Onsager's bound for Dy¹²⁺

In atomic units and in the continuum, 54 electrons around a fixed charge 66 have H = Σ (pᵢ²/2 − 66/rᵢ) + Σ 1/rᵢⱼ, with 1431 pairs. Bound the lowest energy E.

Final and intermediate bounds are rounded outwards (lower ones down, upper ones up), with their coefficients rounded in the safe direction. Gaps and percentages come from the printed numbers.

1. Bare shells. The repulsion is positive and can be dropped. The levels −2178/n², with 2n² places each, fill as 2, 8, 18, 26, so E ≥ −2178·(2 + 8/4 + 18/9 + 26/16) = −66429/4 ≥ −16608.

2. Screened shells. Let v = δ/(e^(δr) − 1). Lowering the centrifugal 1/r² to v² + δv makes −66v solvable (Eckart), with levels −(66/n − nδ/2)²/2 for all ℓ < n. Once n²δ ≥ 132 a level counts as 0, which is higher. Their filled sum is at least
S = −(66 − δ/2)² − 4(33 − δ)² − 9(22 − 3δ/2)² − 13(33/2 − 2δ)² = −66429/4 + 1782δ − 153δ²/2.
A cloud with potential Q(1/r − v) turns p²/2 − 66/r into Q/66 of the screened operator plus 1 − Q/66 of the bare one, and each is filled separately.

3. One kernel for everything. The kernel w = 1/r − v has a positive Fourier transform (Mathieu's inequality), and w(0) = δ/2. So the w-energy of 54 unit charges and a central −Q, self-energies included, isn't negative: Σ 1/rᵢⱼ ≥ QΣ w(rᵢ) − (54 + Q²)δ/4. Here and below, the rows show the best Q from a scan of integers, and a few others.
Q = 27: E ≥ (9/22)S − (13/22)·16608 − (54/4 + 729/4)δ ≥ −16608 + 533.2δ − 31.30δ², at least −14338 for δ = 8.5.
Q = 36: E ≥ (6/11)S − (5/11)·16608 − (54/4 + 1296/4)δ ≥ −16608 + 634.5δ − 41.73δ², at least −14197 for δ = 7.6.
Q = 54: E ≥ (9/11)S − (2/11)·16608 − (54/4 + 2916/4)δ ≥ −16608 + 715.5δ − 62.60δ², at least −14564 for δ = 5.7.

4. Onsager's inequality. The kernel (1 − e^(−μr))/r < 1/r is positive definite, and completing its square about a potential u(r)/r with u(0) = 0 gives Σ 1/rᵢⱼ ≥ Σ u(rᵢ)/rᵢ − ½∫(u′² + u″²/μ²)dr − 27μ. For u = Q(1 − rv) the integral term is Q²(δ + δ³/(5μ²))(15 − π²)/36, and (15 − π²)/36 < 1/7. The best μ/δ is near (2Q²/945)^(1/3).
Q = 27, μ = 1.2δ: E ≥ (9/22)S − (13/22)·16608 − (729/7 + 729/(35·1.2²) + 54·1.2/2)δ ≥ −16608 + 577.9δ − 31.30δ², at least −13941 for δ = 9.2.
Q = 40, μ = 1.5δ: E ≥ (20/33)S − (13/33)·16608 − (1600/7 + 1600/(35·1.5²) + 54·1.5/2)δ ≥ −16608 + 790.6δ − 46.37δ², at least −13239 for δ = 8.5.
Q = 54, μ = 1.8δ: E ≥ (9/11)S − (2/11)·16608 − (2916/7 + 2916/(35·1.8²) + 54·1.8/2)δ ≥ −16608 + 967.1δ − 62.60δ², at least −12873 for δ = 7.7.
Q = 62, μ = 2δ: E ≥ (31/33)S − (2/33)·16608 − (3844/7 + 3844/(35·2²) + 54·2/2)δ ≥ −16608 + 1043δ − 71.87δ², at least −12825 for δ = 7.3.

5. A trial state. For this bound, take the filling 1s² 2p⁶ 2s² 3d¹⁰ 3s² 3p⁶ 4f¹⁴ 4s² 4p⁶ 4d⁴, which needn't be the atom's own. Average over determinants and drop exchange. By Newton's theorem each pair repels by at most ⟨1/r⟩ of its later member, so each subshell sees a point charge Z* and can be hydrogenic. Within a nodeless one there is a further factor 1 − C(4n, 2n)/16ⁿ, at most 5/8 for 1s, 0.73 for 2p, 0.78 for 3d and 0.81 for 4f. Some combination of hydrogenic 3d and 4d is orthogonal to the 3d already chosen, and serves as 4d with energy at most −Z*²/32; likewise for 2s, 3s, 3p, 4s and 4p.
1s²: Z* = 66 − 5/16 = 65.6875, energy −2·65.6875²/2 ≤ −4314
2p⁶: Z* = 66 − 2 − 2.5·0.73 = 62.175, energy −6·62.175²/8 ≤ −2899
2s²: Z* = 66 − 8 − 0.5 = 57.5, energy −2·57.5²/8 ≤ −826
3d¹⁰: Z* = 66 − 10 − 4.5·0.78 = 52.49, energy −10·52.49²/18 ≤ −1530
3s²: Z* = 66 − 20 − 0.5 = 45.5, energy −2·45.5²/18 ≤ −230
3p⁶: Z* = 66 − 22 − 2.5 = 41.5, energy −6·41.5²/18 ≤ −574
4f¹⁴: Z* = 66 − 28 − 6.5·0.81 = 32.735, energy −14·32.735²/32 ≤ −468
4s²: Z* = 66 − 42 − 0.5 = 23.5, energy −2·23.5²/32 ≤ −34
4p⁶: Z* = 66 − 44 − 2.5 = 19.5, energy −6·19.5²/32 ≤ −71
4d⁴: Z* = 66 − 50 − 1.5 = 14.5, energy −4·14.5²/32 ≤ −26
The sum gives E ≤ −10972.

Result: −12825 ≤ E ≤ −10972. Relative to the trial state's total binding, 10972, the gaps are 51.4% (no repulsion), 29.4% (Onsager, one kernel) and 16.9% (Onsager). Screening with Q = 62 closes 67.1% of the first gap.

Uncertified slack: at Q = 62 and δ = 7.3 the true one-particle levels are 1s² −1958.0, 2s² −343.2, 2p⁶ −339.1, 3s² −71.8, 3p⁶ −68.1, 3d¹⁰ −60.4, 4s² −8.4, 4p⁶ −6.2, 4d¹⁰ −2.0, 5s² −1.6, 5p⁶ −1.3. They sum to about −7878, against (31/33)S − (2/33)·16608 ≈ −8217, so step 2 loses 339. A numerical mean field with exchange gives −11599, which is 627 below the trial bound. That leaves 887 of the gap 1853 to Onsager's step and that estimate's own error.

Second case. Onsager's bound for Pt²⁴⁺. 54 electrons around a fixed charge 78 have H = Σ (pᵢ²/2 − 78/rᵢ) + Σ 1/rᵢⱼ, with 1431 pairs.

1. Bare shells. The levels −3042/n², with 2n² places each, fill as 2, 8, 18, 26, so E ≥ −3042·(2 + 8/4 + 18/9 + 26/16) = −92781/4 ≥ −23200.

2. Screened shells. Their filled sum is at least
S = −(78 − δ/2)² − 4(39 − δ)² − 9(26 − 3δ/2)² − 13(39/2 − 2δ)² = −92781/4 + 2106δ − 153δ²/2.

3. One kernel for everything.
Q = 27: E ≥ (9/26)S − (17/26)·23200 − (54/4 + 729/4)δ ≥ −23200 + 533.2δ − 26.49δ², at least −20520 for δ = 10.
Q = 36: E ≥ (6/13)S − (7/13)·23200 − (54/4 + 1296/4)δ ≥ −23200 + 634.5δ − 35.31δ², at least −20350 for δ = 9.
Q = 54: E ≥ (9/13)S − (4/13)·23200 − (54/4 + 2916/4)δ ≥ −23200 + 715.5δ − 52.97δ², at least −20790 for δ = 6.8.

4. Onsager's inequality. The kernel (1 − e^(−μr))/r < 1/r is positive definite, and completing its square about a potential u(r)/r with u(0) = 0 gives Σ 1/rᵢⱼ ≥ Σ u(rᵢ)/rᵢ − ½∫(u′² + u″²/μ²)dr − 27μ. The best μ/δ is near (2Q²/945)^(1/3).
Q = 27, μ = 1.2δ: E ≥ (9/26)S − (17/26)·23200 − (729/7 + 729/(35·1.2²) + 54·1.2/2)δ ≥ −23200 + 577.9δ − 26.49δ², at least −20050 for δ = 11.
Q = 40, μ = 1.5δ: E ≥ (20/39)S − (19/39)·23200 − (1600/7 + 1600/(35·1.5²) + 54·1.5/2)δ ≥ −23200 + 790.6δ − 39.24δ², at least −19220 for δ = 10.
Q = 54, μ = 1.8δ: E ≥ (9/13)S − (4/13)·23200 − (2916/7 + 2916/(35·1.8²) + 54·1.8/2)δ ≥ −23200 + 967.1δ − 52.97δ², at least −18790 for δ = 9.1.
Q = 62, μ = 2δ: E ≥ (31/39)S − (8/39)·23200 − (3844/7 + 3844/(35·2²) + 54·2/2)δ ≥ −23200 + 1043δ − 60.81δ², at least −18730 for δ = 8.6.

5. A trial state.
1s²: Z* = 78 − 5/16 = 77.6875, energy −2·77.6875²/2 ≤ −6035
2p⁶: Z* = 78 − 2 − 2.5·0.73 = 74.175, energy −6·74.175²/8 ≤ −4126
2s²: Z* = 78 − 8 − 0.5 = 69.5, energy −2·69.5²/8 ≤ −1207
3d¹⁰: Z* = 78 − 10 − 4.5·0.78 = 64.49, energy −10·64.49²/18 ≤ −2310
3s²: Z* = 78 − 20 − 0.5 = 57.5, energy −2·57.5²/18 ≤ −367
3p⁶: Z* = 78 − 22 − 2.5 = 53.5, energy −6·53.5²/18 ≤ −954
4f¹⁴: Z* = 78 − 28 − 6.5·0.81 = 44.735, energy −14·44.735²/32 ≤ −875
4s²: Z* = 78 − 42 − 0.5 = 35.5, energy −2·35.5²/32 ≤ −78
4p⁶: Z* = 78 − 44 − 2.5 = 31.5, energy −6·31.5²/32 ≤ −186
4d⁴: Z* = 78 − 50 − 1.5 = 26.5, energy −4·26.5²/32 ≤ −87
The sum is −16225, and rounding up, E ≤ −16220.

Result: −18730 ≤ E ≤ −16220. Relative to the trial state's total binding, 16220, the gaps are 43.0% (no repulsion), 25.5% (Onsager, one kernel) and 15.5% (Onsager). Screening with Q = 62 closes 64.0% of the first gap.

Uncertified slack: at Q = 62 and δ = 8.6 the true one-particle levels are 1s² −2783, 2s² −523, 2p⁶ −518, 3s² −137, 3p⁶ −132, 3d¹⁰ −123, 4s² −36, 4p⁶ −33, 4d¹⁰ −27, 4f⁸ −17. They sum to about −12692, against (31/39)S − (8/39)·23200 ≈ −13297, so step 2 loses 605. A numerical mean field with exchange gives −17085, which is 865 below the trial bound. That leaves 1040 of the gap 2510 to Onsager's step and that estimate's own error.